Three lower bounds compared for a quadratic-plus-sextic potential in three dimensions

(a) A particle in three dimensions has H = −∇² + V with V = r⁶/10 + r² (ħ²/2m = 1). E₀ is its lowest energy. Bound E₀ by a solvable potential, by a factorization and by Temple's inequality.
(b) As in (a), with V = r⁶ + r².

Bounds are rounded outwards (lower ones down, upper ones up), and energy variances are rounded up. Gaps, percentages and ratios of misses come from the rounded numbers as printed.

(a) The ground state has no node, so work among radial states. Here ∇²ψ = ψ″ + 2ψ′/r, with weight r².

The harmonic potential V₀ = 25r²/16 has levels eₙ = (5/4)(4n + 3). Since
  V − V₀ + 21/40 = r⁶/10 − 9r²/16 + 21/40 = (r² − 3/2)²(r²/10 + 21/160) + (27/160)(r² − 7/6)² ≥ 0
min–max gives E₀ ≥ 15/4 − 21/40 = 129/40.

For real W(r), integrating ‖ψ′ + Wψ‖² by parts gives H = A†A + U, with A = d/dr + W and U = V + div W − W², where div W = W′ + 2W/r (it is enough to treat ψ that vanish near r = 0). As A†A ≥ 0, E₀ ≥ inf U, and a number lies under U if the difference can be written with no negative term. With W = br³ + ar, U = (1/10 − b²)r⁶ − 2abr⁴ + (−a² + 5b + 1)r² + 3a, and inf U is largest near a = 1.17 and b = 0.128. For W = r³/8 + 7r/6,
  div W = 5r²/8 + 7/2 and W² = r⁶/64 + 7r⁴/24 + 49r²/36
  U = 27r⁶/320 − 7r⁴/24 + 19r²/72 + 7/2
  U − 7/2 = 27r⁶/320 − 7r⁴/24 + 19r²/72 = (27/320)r²(r² − 140/81)² + 23r²/1944 ≥ 0
so E₀ ≥ 7/2 = 3.5.

Let E₁ be the next level in this sector. The harmonic potential V₀ = 9r²/4 has levels eₙ = (3/2)(4n + 3). Since
  V − V₀ + 7/4 = r⁶/10 − 5r²/4 + 7/4 = (r² − 2)²(r²/10 + 31/80) + (1/80)(r² − 4)² ≥ 0
min–max gives E₁ ≥ 21/2 − 7/4 = 35/4. If E₁ ≥ ρ, then (H − E₀)(H − ρ) ≥ 0, so a state of mean energy η < ρ and variance σ² gives Temple's bounds η − σ²/(ρ − η) ≤ E₀ ≤ η.

For ψ = φ = e^(−3r²/4), (H − 9/2)ψ = (r⁶/10 − 5r²/4)φ. Averaging over the normalized φ², ⟨rⁿ⁺²⟩/⟨rⁿ⟩ = (n + 3)/3, so ⟨r²⟩ = 1, ⟨r⁴⟩ = 5/3, ⟨r⁶⟩ = 35/9, ⟨r⁸⟩ = 35/3 and ⟨r¹²⟩ = 5005/27. Then
  (ψ, (H − 9/2)ψ) = ⟨r⁶/10 − 5r²/4⟩ = 7/18 − 5/4 = −31/36
  ‖(H − 9/2)ψ‖² = ⟨r¹²/100 − r⁸/4 + 25r⁴/16⟩ = 1001/540 − 35/12 + 125/48 = 3329/2160
so η = 9/2 − 31/36 = 131/36 and σ² = 3329/2160 − (31/36)² = 2591/3240. Thus E₀ ≥ 131/36 − (2591/3240)/(35/4 − 131/36) = 19223/5520 > 3.482.

So 3.500 ≤ E₀ ≤ 3.639, a gap of 3.9% of the zero-point energy. Numerically (uncertified) E₀ ≈ 3.5960. On the same scale the lower bounds 3.225, 3.500 and 3.482 miss it by 10%, 2.7% and 3.2%, and the upper by 1.2%. Here the factorization comes 0.114/0.096 ≈ 1.2 times closer than Temple's inequality.

(b) The harmonic potential V₀ = 4r² has levels eₙ = 2(4n + 3). Since
  V − V₀ + 2 = r⁶ − 3r² + 2 = (r² − 1)²(r² + 2) ≥ 0
min–max gives E₀ ≥ 6 − 2 = 4.

With W = br³ + ar, U = (1 − b²)r⁶ − 2abr⁴ + (−a² + 5b + 1)r² + 3a, and inf U is largest near a = 1.62 and b = 0.515. For W = r³/2 + 13r/8,
  div W = 5r²/2 + 39/8 and W² = r⁶/4 + 13r⁴/8 + 169r²/64
  U = 3r⁶/4 − 13r⁴/8 + 55r²/64 + 39/8
  U − 97/20 = 3r⁶/4 − 13r⁴/8 + 55r²/64 + 1/40 = (3/4)r²(r² − 11/10)² + (1/40)(r² − 1)² + 3r²/1600 ≥ 0
so E₀ ≥ 97/20 = 4.85.

The harmonic potential V₀ = 9r² has levels eₙ = 3(4n + 3). Since
  V − V₀ + 9 = r⁶ − 8r² + 9 = r²(r² − 2)² + 4(r² − 3/2)² ≥ 0
min–max gives E₁ ≥ 21 − 9 = 12.

For ψ = φ = e^(−5r²/4), (H − 15/2)ψ = (r⁶ − 21r²/4)φ. Averaging over the normalized φ², ⟨rⁿ⁺²⟩/⟨rⁿ⟩ = (n + 3)/5, so ⟨r²⟩ = 3/5, ⟨r⁴⟩ = 3/5, ⟨r⁶⟩ = 21/25, ⟨r⁸⟩ = 189/125 and ⟨r¹²⟩ = 27027/3125. Then
  (ψ, (H − 15/2)ψ) = ⟨r⁶ − 21r²/4⟩ = 21/25 − 63/20 = −231/100
  ‖(H − 15/2)ψ‖² = ⟨r¹² − 21r⁸/2 + 441r⁴/16⟩ = 27027/3125 − 3969/250 + 1323/80 = 465507/50000
so η = 15/2 − 231/100 = 519/100 and σ² = 465507/50000 − (231/100)² < 3.98. Thus E₀ ≥ 519/100 − 3.98/(12 − 519/100) > 4.60.

So 4.85 ≤ E₀ ≤ 5.19, a gap of 6.8% of the zero-point energy. Numerically (uncertified) E₀ ≈ 5.033. On the same scale the lower bounds 4.00, 4.85 and 4.60 miss it by 21%, 3.6% and 8.6%, and the upper by 3.1%. Here the factorization comes 0.433/0.183 ≈ 2.4 times closer than Temple's inequality.